Glauber dynamics of the Blume–Capel model on the kagome lattice

Every site of the kagome lattice (each site has 4 neighbours) has a spin +, 0 or −. A configuration's weight has a factor 3/5 per bond that is ++ or −− (its inverse if +−) and 1/2 per nonzero spin. At rate 1 each site is redrawn given the rest. Bound the generator's least nonzero decay rate Δ, for all large periodic systems whose sides are multiples of 6 cells.

All bounds and ranges are rounded outwards (lower limits down, upper ones up). The percentage width comes from the printed bounds.

Dobrushin's bound. A one-site difference between two coupled copies heals at rate 1. It spreads to a neighbour no faster than its influence, the total variation by which it changes that neighbour's law. So Δ ≥ 1 − Σ influence. Throughout, outside neighbours are treated as independent, even if shared or adjacent, which only adds cases. A site's law, as one neighbour (the partner) changes, with one row for each value of its odds, up to symmetry:
other neighbours | odds +:0:− without the partner | odds if the partner is +, 0, − | influence (decimals rounded up)
+0− | 1:2:1 | 9:30:25, 1:2:1, 25:30:9 | 1/4
++− | 9:30:25 | 81:450:625, 9:30:25, 1:2:1 | 84/289
++0 | 81:450:625 | 729:6750:15625, 81:450:625, 9:30:25 | 825/2888
+++ | 729:6750:15625 | 6561:101250:390625, 729:6750:15625, 81:450:625 | 0.2431
Here 1 − (4·84/289) is about −0.16, so it fails.

Pairs. Minus the generator is a sum H of projectors hₓ = 1 − (conditional average over site x), which commute unless adjacent, so H² ≥ H + Σ{h,h′} over bonds. Also {h,h′} ≥ −c(h + h′), with c the two sites' maximal correlation given the rest. The largest distinct values:
their odds without each other | joint weights | c²
81:450:625, 9:30:25 | [[729,4050,5625], [6750,22500,18750], [15625,31250,15625]] | 0.0487
81:450:625, 1:2:1 | [[729,2430,2025], [6750,13500,6750], [15625,18750,5625]] | 0.0490
9:30:25, 9:30:25 | [[81,450,625], [450,1500,1250], [625,1250,625]] | 0.0568
9:30:25, 1:2:1 | [[81,270,225], [450,900,450], [625,750,225]] | 0.0587
9:30:25, 25:30:9 | [[81,162,81], [450,540,162], [625,450,81]] | 0.0535
1:2:1, 1:2:1 | [[9,30,25], [30,60,30], [25,30,9]] | 1/16
So c ≤ 1/4. Then 1 − (4·1/4) is 0, so it fails.

The coefficient of h may depend on the other sites, which h leaves alone. An exact check shows {h,h′} + ah + a′h′ ≥ 0 with these a, listed by the site's odds without its partner, for partner +, 0, −:
729:6750:15625 → 0.239, 0.183, 0.153; 15625:6750:729 → 0.153, 0.183, 0.239; 81:450:625 → 0.257, 0.21, 0.199; 625:450:81 → 0.199, 0.21, 0.257; 9:30:25 → 0.267, 0.231, 0.239; 25:30:9 → 0.239, 0.231, 0.267; 1:2:1 → 0.263, 0.239, 0.263
Over its bonds, a site's a add up, for example, to 0.199 + 0.231 + 2·0.263 = 0.956 amid ++0−; 2·0.239 + 2·0.239 = 0.956 amid ++−−; 3·0.231 + 0.263 = 0.956 amid +000; 0.239 + 0.239 + 2·0.239 = 0.956 amid +00−; 0.199 + 0.231 + 2·0.263 = 0.956 amid +0−−; 4·0.239 = 0.956 amid 0000; 3·0.231 + 0.263 = 0.956 amid 000−. The largest possible sum is 0.956, so Δ ≥ 0.044.

Clusters. A semidefinite program shares the products in H² among the bonds and the connected sets of k sites, so that each set's Σb{h,h′} + Σah is ≥ 0 for every boundary. Then Δ ≥ 1 − Σa, summed over the sets that contain a site.
k | shapes | boundary cases | Δ ≥ (each a constant) | Δ ≥ (each a depends on the neighbours) | unknowns in the latter | seconds
2 | 1 | 28 | none | 0.0476 | 21 | 0.05
3 | 2 | 203 | 0.512 | 0.522 | 105 | 4
Without the positive products of non-neighbours, k = 3 gives 0.522.

Upper bound. Δ ≤ ⟨H²⟩/⟨H⟩ for any test function. Take Σεₓuₓ, with u = 1, 0, −1 on +, 0, − and ε having phases in multiples of π/3 whose differences have mean cosine −1/2 (averaging over the pattern's symmetric images gives every such bond that mean). With dₓ = hₓuₓ, the ratio is 1 + 2Σ_bonds Re(ε*ε′)⟨dd′⟩/Σ_sites |ε|²⟨d²⟩. Each average lies between its extremes over all boundary conditions of a surrounding patch:
patch | ⟨d²⟩ | ⟨dd′⟩ | Δ ≤
7 sites (0.02 s) | 0.405 to 0.459 | 0.092 to 0.107 | 0.600
10 sites (0.04 s) | 0.42 to 0.457 | 0.094 to 0.107 | 0.589
12 sites (0.1 s) | 0.431 to 0.453 | 0.096 to 0.106 | 0.577
Per cell, the last is 1 + (−6·0.096)/(3·0.453). So 0.522 ≤ Δ ≤ 0.577, a width of 9.5% of the upper bound.